Five protons and six neutrons in the 0f7/2 shell with pairing and a quadrupole force: bounds on the lowest I = 3/2, T = 1/2 level

Five protons and six neutrons occupy one j = 7/2 orbit, a finite basis of 16 states, as in the simplest model of ⁵¹Mn on a ⁴⁰Ca core. In MeV,
H = −2 n₀ − 0.81 n₁ − 0.47 n₂ − 0.05 n₃ + 0.33 n₄ + 0.52 n₅ + 0.33 n₆ − 0.47 n₇,
where n_J counts the pairs of angular momentum J = 0, …, 7 (isospin 1 for even J, 0 for odd). The pair energies are those of a quadrupole–quadrupole attraction, rounded, with a further 1 MeV of attraction for J = 0. Bound E, the lowest of the six levels with total spin I = 3/2 and isospin T = 1/2.

Bounds are rounded outwards (lower ones down, upper ones up), and the certificate's collected terms down. Gaps and percentages come from the printed numbers.

⟨H⟩ depends only on the mean n_J ≥ 0, so minimizing it under any conditions that every state obeys bounds E from below. There are 11·10/2 = 55 pairs, so E ≥ 55·(−2) = −110. Written as a sum over pairs, T² fixes Y = n₀ + n₂ + n₄ + n₆ at T(T + 1)/2 + 3·11·9/8 = 75/2. Likewise I² fixes X = 2 n₁ + 6 n₂ + 12 n₃ + 20 n₄ + 30 n₅ + 42 n₆ + 56 n₇ at I(I + 1) + 11·9·j(j + 1) = 15/4 + 6237/4 = 1563. These sum rules give −50.89, at n₀ = 496/21, n₆ = 583/42 and n₇ = 35/2.

The square of the rank-k multipole operator (k = 2, …, 7) can't be negative. Recoupled into pairs, it is G_k = 11 + 2 Σ R_k(J) n_J ≥ 0, with R_k(J) = −8(−1)^J{7/2 7/2 J; 7/2 7/2 k} (a 6j symbol). The isovector one (k ≥ 1) is G′_k = 33 + 2 (Σ_(J even) − 3 Σ_(J odd)) R_k(J) n_J ≥ 0. The five holes form pairs too. In a channel of w = 2J + 1 (singlet) or 3(2J + 1) (triplet) states, reordering the operators counts h_J = n_J + w(1 − 2·11/16) ≥ 0 of them, so n₀ ≥ 9/8, n₁ ≥ 9/8, n₂ ≥ 45/8, n₃ ≥ 21/8, n₄ ≥ 81/8, n₅ ≥ 33/8, n₆ ≥ 117/8 and n₇ ≥ 45/8. The SO(5) quasi-spin Casimir gives n₀ = [(11 − v)(11 − v)/4 + t(t + 1) − 3/4]/8 at seniority v and reduced isospin t. State counting allows (v, t) = (3, 3/2), (3, 1/2) and (5, 1/2), with n₀ = 19/8, 2 and 9/8, so n₀ ≤ 19/8.

Of these 22 inequalities the minimum violates 14. Each step imposes the violated one that raises the bound most. Only the closest runners-up are named, and bounds come from the unrounded minima.
1. Imposing n₀ ≤ 19/8 gives E ≥ −21.22, at n₀ = 19/8, n₂ ≈ 24.78, n₆ ≈ 10.34 and n₇ = 35/2. In its place, G₇ (which was −36) would give −27.49, G₃ (which was −43) would give −29.08 and G′₃ (which was −51) would give −29.24.
2. Imposing n₅ ≥ 33/8 gives E ≥ −14.75, at n₀ = 19/8, n₂ = 785/36, n₅ = 33/8, n₆ = 959/72 and n₇ = 107/8. In its place, G′₁ (which was −87) would give −15.78, n₄ ≥ 81/8 would give −16.27 and G₇ (which was −17) would give −16.28.
3. Imposing n₄ ≥ 81/8 gives E ≥ −9.80, at n₀ = 19/8, n₂ ≈ 15.62, n₄ = 81/8, n₅ = 33/8, n₆ ≈ 9.38 and n₇ = 107/8. In its place, G₇ (which was −14) would give −10.66.
4. G′₁ = 33 − (126 n₀ − 354 n₁ + 102 n₂ − 234 n₃ + 46 n₄ − 18 n₅ − 42 n₆ + 294 n₇)/63 is −59.4 there. Imposing G′₁ ≥ 0 gives E ≥ −6.07, at n₀ = 19/8, n₁ ≈ 4.33, n₂ ≈ 9.12, n₄ = 81/8, n₅ = 33/8, n₆ ≈ 15.88 and n₇ ≈ 9.04. In its place, n₃ ≥ 21/8 would give −6.13.
5. Imposing n₃ ≥ 21/8 gives E ≥ −4.24, at n₀ = 19/8, n₁ ≈ 2.193, n₂ ≈ 9.120, n₃ = 21/8, n₄ = 81/8, n₅ = 33/8, n₆ ≈ 15.880 and n₇ ≈ 8.557. In its place, G₃ (which was −3.8) would give −4.69.
Now all 22 hold. For a certificate, subtract the conditions with rounded multipliers, collect terms, and give all 55 pairs the lowest coefficient:
H ≥ H − 1.3967 (19/8 − n₀) − 1.1537 h₅ − 0.48889 h₄ − 0.062708 G′₁ − 0.69704 h₃ − 0.72093 (Y − 75/2) − 0.018241 (X − 1563)
≥ 61.6977 − 1.1989 n₀ − 1.1989 n₁ − 1.1989 n₂ − 1.1989 n₃ − 1.1989 n₄ − 1.1989 n₅ − 1.1989 n₆ − 1.1989 n₇
≥ 61.6977 − 55·1.1989 ≥ −4.25. The unrounded certificate, which isn't printed, proves the stronger −4.24.
Leaving out one group at a time, the linear program falls to −6.76 without the hole pairs, to −5.36 without seniority and to −4.51 without the G′_k, and can spare the even-rank G_k or the odd-rank G_k.

Trial states in this sector bound E from above. One of greatest G₂, with n_J ≈ 1.86, 1.90, 7.91, 3.19, 11.73, 4.93, 16.00, 7.48, gives E ≤ −0.93. The best I = 3/2, T = 1/2 vector in 128 determinants (0.1 s), with n_J ≈ 2.20, 1.76, 7.22, 3.17, 12.64, 4.90, 15.45, 7.67, gives E ≤ −1.16. The best vector's excess of 3.09 MeV over −4.25 comes from the certificate's terms (multiplier times value in the unrounded state), led by 0.48889·2.51 for h₄ (40%), 1.1537·0.779 for h₅ (29%), 0.69704·0.543 for h₃ (12%), 0.062708·5.23 for G′₁ (11%) and 1.3967·0.174 for (19/8 − n₀) (8%).

For O of the form a†a†a† (T1) or a†a†a (T2), the three-body terms of O†O + OO† ≥ 0 cancel, which leaves 37 matrix conditions on the n_J, of size ≤ 8. Step 5 violates nine, above all T2 at rank 9/2 and isospin 1/2. That one implies −46 n₀ + 104 n₁ − 43 n₂ + 156 n₃ − 9 n₄ + 51 n₅ + 16 n₆ − 66 n₇ ≥ 0, where step 5 has −55, and this cut alone gives −4.06. With all 37, a minimum (uncertified) has n_J ≈ 2.38, 2.11, 8.59, 2.99, 10.47, 4.13, 16.06, 8.28.
conditions | E ≥ | gap | time
sum rules | −50.89 | 1625% | <1 ms
linear program | −4.24 | 101% | 3 ms
+ T1 | −4.24 | 101% | 30 ms
+ T2 | −3.63 | 81% | 70 ms
Gaps to the upper bound are shares of the 3.06 MeV of binding below 1.90, the mean energy of all T = 1/2 states. So −3.63 ≤ E ≤ −1.16 MeV, with the lower bound from the T2 row, whose own certificate isn't printed.

For 11 nucleons and I = 3/2, each isospin has its own value of Y, and so its own two lower bounds and upper bound:
T | levels | linear program | + T1, T2 | E ≤
1/2 | 6 | −4.24 | −3.63 | −1.16
3/2 | 4 | −2.57 | −1.80 | 0.60
5/2 | 1 | 1.23 | 1.68 | 2.94
The best trial state has T = 1/2, but these figures don't exclude T = 3/2 as the lowest.